Lowest level of a decomino with repulsive and attractive walls

A B · ·
C D E F
G H I J

In the union of these 10 unit squares, a particle has the energy ∫|∇ψ|² + ∮αψ², so that ∂ψ/∂n + αψ = 0 on the boundary. Here α = −1 along the right of B; and α = 2 on every other wall. Bound the lowest eigenvalue λ, in the continuum, and decide its sign. How does λ respond to a change of one wall?

Bounds are rounded outwards (lower ones down, upper ones up). Gaps come from the printed numbers.

A constant ψ gives λ ≤ (2×13 − 1×1)/10 = 5/2. Along a straight run of squares, the energy per unit probability is at least the lowest level of an interval with the same length and end coefficients.

direction | runs | length | α at the ends | level ≥
along x | AB | 2 | −1, 2 | −0.975
along x | CDEF, GHIJ | 4 | 2, 2 | 0.399
along y | ACG, BDH | 3 | 2, 2 | 0.631
along y | EI, FJ | 2 | 2, 2 | 1.159

No square's two runs are cheaper than A's, so slicing gives λ ≥ −0.344.

From above, try a piecewise bilinear ψ with these corner values:

 3  7 17  ·  ·
 7 20 20  5  2
 7 18 20 13  4
 3  7  8  6  2

Summed over A to J, ∫|∇ψ|² = (948 + 634 + 874 + 16 + 886 + 402 + 724 + 808 + 688 + 400)/6 = 3190/3 and ∫ψ² = (3534 + 9508 + 6520 + 13696 + 7996 + 1488 + 3106 + 6724 + 5308 + 1600)/36 = 14870/9. The integral of ψ² is 343 where α = −1 and 1909/3 where α = 2. So λ ≤ 17937/14870 ≤ 1.207.

Hersch's method gives each shared edge its own number p, and adds p∫ψ² over that edge to the energy on one side and −p∫ψ² on the other, which changes nothing in total. Each square then separates into intervals with these Robin coefficients at their ends (α at walls), and λ is at least the lowest square's level. The table gives each interval's two coefficients and its ground state, with rounded constants and coordinates measured within the square, and adds up the exact levels, each rounded down.

square | x ends: ground state | y ends: ground state | level ≥
A | (2, −0.7): sinh(0.264x + 0.13) | (−0.1, 2): sin(1.01(1−y) + 0.47) | −0.070 + 1.011 = 0.941
B | (0.7, −1): cosh(1.05x + 0.80) | (0.6, 2): cos(1.38y − 0.41) | −1.103 + 1.899 = 0.796
C | (2, −0.5): sin(0.575x + 0.28) | (0.6, 0.1): cos(0.782y − 0.65) | 0.330 + 0.611 = 0.941
D | (0.5, 0.9): cos(1.11x − 0.42) | (0.5, −0.6): cosh(0.643y + 1.0) | 1.225 − 0.414 = 0.811
E | (−0.9, 0.8): cosh(0.920(1−x) + 1.3) | (0.4, 2): sin(1.30(1−y) + 0.57) | −0.847 + 1.678 = 0.831
F | (−0.8, 2): sinh(0.536(1−x) + 0.27) | (0, 2): cos(1.08y) | −0.288 + 1.159 = 0.871
G | (2, −0.3): sin(0.831x + 0.39) | (2, −0.6): sin(0.369y + 0.18) | 0.689 + 0.135 = 0.824
H | (0.3, 0.2): cos(0.691x − 0.41) | (2, −0.5): sin(0.575y + 0.28) | 0.477 + 0.330 = 0.807
I | (−0.2, 0.8): cos(0.604x + 0.32) | (2, −0.4): sin(0.718y + 0.34) | 0.365 + 0.515 = 0.880
J | (−0.8, 2): sinh(0.536(1−x) + 0.27) | (2, 0): cos(1.08(1−y)) | −0.288 + 1.159 = 0.871

Hence λ ≥ 0.796, set by B. Subdividing tightens this. Each row below uses the optimal p on its grid for the lower bound, and Rayleigh–Ritz with piecewise biquadratic functions for the upper one. The best trial state's kinetic energy is 0.906. Graded parts grow as 1:3:5:… from both ends.

parts per side | numbers p | functions | lower | upper | gap/kinetic energy | time
1 | 13 | 55 | 0.835 | 0.996 | 18% | 10 ms
2 equal | 66 | 189 | 0.899 | 0.974 | 8.3% | 20 ms
4 graded | 292 | 697 | 0.940 | 0.962 | 2.4% | 40 ms
8 graded | 1224 | 2673 | 0.9533 | 0.9588 | 0.61% | 0.1 s
16 graded | 5008 | 10465 | 0.9569 | 0.9584 | 0.17% | 0.8 s

The attraction is too weak to pull λ below zero, which the printed certificate is the first to prove.

With a single wall changed, the same two methods give these enclosures of λ, for each of the six walls.

wall | α | lower | upper
right of B | −1 → 0 | 1.239 | 1.240
top of AB | 2 → 0 | 0.0164 | 0.0196
right of FJ | 2 → 0 | 0.9027 | 0.9048
bottom of GHIJ | 2 → 0 | 0.5964 | 0.5975
left of ACG | 2 → 0 | 0.6369 | 0.6387
top of EF | 2 → 0 | 0.6860 | 0.6866